Sum-rule bounds on the π polarizability of CH₂CHCHCHCHCHO

C₆H₇O is the planar all-trans zigzag CH₂–CH–CH–CH–CH–CH–O, numbered 1 to 7 in that order. Its chain bonds lie in the yz plane at ±30° to +y, with the even atoms towards +z, and all its angles are 120°. It has C1–C2 = 1.37, C2–C3 = 1.43, C3–C4 = 1.41, C4–C5 = 1.39, C5–C6 = 1.45, C6–O7 = 1.22 and C–H = 1.09 Å. Ĥ is the Coulomb Hamiltonian of 7 π electrons (44 more are frozen) in 7 orbitals: π₁² π₂² π₃² π₄¹ of Hartree–Fock (ROHF) in cc-pVDZ, and the 3 virtual π combinations closest to the STO-3G space. Its rounded integrals define a finite-basis problem, not the continuum one. Energies are in Eh, with totals counted from E(ROHF) = −306.090 Eh. The spin-averaged Fock levels are π₁ −0.528 (45% on O7), π₂ −0.459 (26% on C2), π₃ −0.374, π₄ −0.129 (51% on C3), π₅ 0.195 (28% on C4), π₆ 0.313 (29% on C2) and π₇ 0.391. Percentages are uncertified weights of orbitals on atoms and, below, of vectors in excitations i → a of the ROHF determinant (only the largest are listed).

ψ is the lowest of 784 ²A″ states (in Cs). An excited state n, at ω above it, has strength s = |⟨n|Y|ψ⟩|², where Y sums the electrons' coordinates. Bound α_yy = 2Σs/ω, and likewise α_zz, in atomic units, from the sums m_k = Σsωᵏ, which are expectation values in ψ, and a sharp floor under ω. Bounds are rounded outwards. Widths are taken from the printed bounds; other table entries, intermediate steps and diagnostics use unrounded values.

Y takes ψ into 783 excited ²A″ states, as 39% π₃ → π₄, 33% π₄ → π₅ and 5.8% π₂ → π₅. The lowest (52% π₃ → π₄) has ω ≥ Δ = 0.114. Both ψ and Δ come from an untimed diagonalization, and are then verified. The sums are m₀ = 9.15451, m₁ = 2.77547, m₂ = 0.913888 and m₃ = 0.337605. Putting every ω at Δ gives Unsöld's α_yy ≤ 2m₀/Δ = 18.309/0.114 ≈ 161. The mean is a₁ = m₁/m₀ = 0.30318, so by convexity α_yy ≥ 18.309/0.30318 ≈ 60.3. With the variance b₁² = m₂/m₀ − a₁² ≈ 0.007911, the worst case is a 2×2 matrix with elements a₁, b₁ and a* that has one level at Δ. That needs a* = 0.114 + 0.007911/(0.30318 − 0.114) ≈ 0.1558, so α_yy ≤ 18.309/(0.30318 − 0.007911/0.1558) ≈ 72.6. From m₃ the true element is a₂ ≈ 0.5327, and 18.309/(0.30318 − 0.007911/0.5327) ≈ 63.5 is a lower bound again. In general the sums through m_2k fix k Lanczos steps, and α_yy = 2m₀/(a₁ − b₁²/(a₂ − b₂²/…)). As the derivatives of 1/ω alternate in sign, this is too low when cut off after a_k (Gauss), and too high when closed by the a* that puts a pole at Δ (Radau):
k | a_k | b_k | a* | α_yy ≥ | ≤ | width/middle
1 | 0.3032 | 0.08894 | 0.1558 | 60.3 | 72.6 | 19%
2 | 0.5327 | 0.2869 | 0.3324 | 63.5 | 66.5 | 4.6%
3 | 0.7187 | 0.4278 | 0.5877 | 64.4 | 65.6 | 1.8%
4 | 0.8114 | 0.4466 | 1.005 | 65.02 | 65.47 | 0.69%
5 | 1.255 | 0.5306 | 1.243 | 65.33 | 65.45 | 0.18%
6 | 1.645 | 0.7226 | 1.414 | 65.410 | 65.442 | 0.049%
7 | 2.084 | 0.9182 | 1.371 | 65.429 | 65.440 | 0.017%

The 7 steps take 2 ms. At k = 2, Gauss puts the rounded strengths 8.195 at 0.273 and 0.960 at 0.563, and Radau 0.687 at 0.114, 8.227 at 0.306 and 0.241 at 0.748. The uncertified spectrum's main lines are 0.422 at 0.114 (52% π₃ → π₄), 7.59 at 0.286 (51% π₄ → π₅) and 0.357 at 0.487 (49% π₂ → π₅). Radau's pole at Δ gives 18% of its bound, and the real level 11% of α_yy. The upper side has 35% of the unrounded slack. The oscillator strengths sum to 2m₁ = 5.55, against 7 active electrons.

Z takes ψ into 783 excited ²A″ states, as 19% π₁ → π₇, 18% π₂ → π₇ and 16% π₃ → π₅. The lowest (52% π₃ → π₄) has ω ≥ Δ = 0.114. Here m₀ = 1.735, so α_zz ≤ 3.470/0.114 ≈ 30.5, and then:
k | a_k | b_k | a* | α_zz ≥ | ≤ | width/middle
1 | 0.5672 | 0.1089 | 0.1402 | 6.11 | 7.19 | 16%
2 | 0.5964 | 0.2655 | 0.2685 | 6.33 | 6.53 | 3.1%
3 | 0.8362 | 0.4143 | 0.4164 | 6.377 | 6.430 | 0.83%
4 | 0.8745 | 0.5637 | 0.8076 | 6.391 | 6.416 | 0.39%
5 | 1.192 | 0.5753 | 0.9748 | 6.402 | 6.413 | 0.17%

By each table's last row, the difference α_yy − α_zz lies in [59.016, 59.038], and its sign is settled at k = 1. At a frequency ν < 0.114, 2/ω becomes 1/(ω − ν) + 1/(ω + ν). At k = 7, the ν² coefficient of α_yy lies in [1237.4, 1245.3], and α_yy(ν) in:
ν | k = 1 | k = 2 | k = 7
0.034 | [61.1, 75.9] | [64.4, 68.4] | [66.932, 66.955]
0.068 | [63.5, 90.4] | [67.5, 76.0] | [72.70, 72.83]
0.1 | [67.7, 173.6] | [72.9, 113.2] | [95.1, 97.8]

Changing C1–C2 from 1.37 Å, with new orbitals:
C1–C2 | Δ | m₀ | a₁ | b₁ | α_yy at k = 1 | at k = 7
1.20 Å | 0.127 | 8.513 | 0.3261 | 0.102 | [52.2, 63.6] | [56.853, 56.864]
1.60 Å | 0.098 | 8.878 | 0.3076 | 0.0826 | [57.7, 69.6] | [61.183, 61.202]

So α_yy is higher at 1.37 Å than at any other value shown.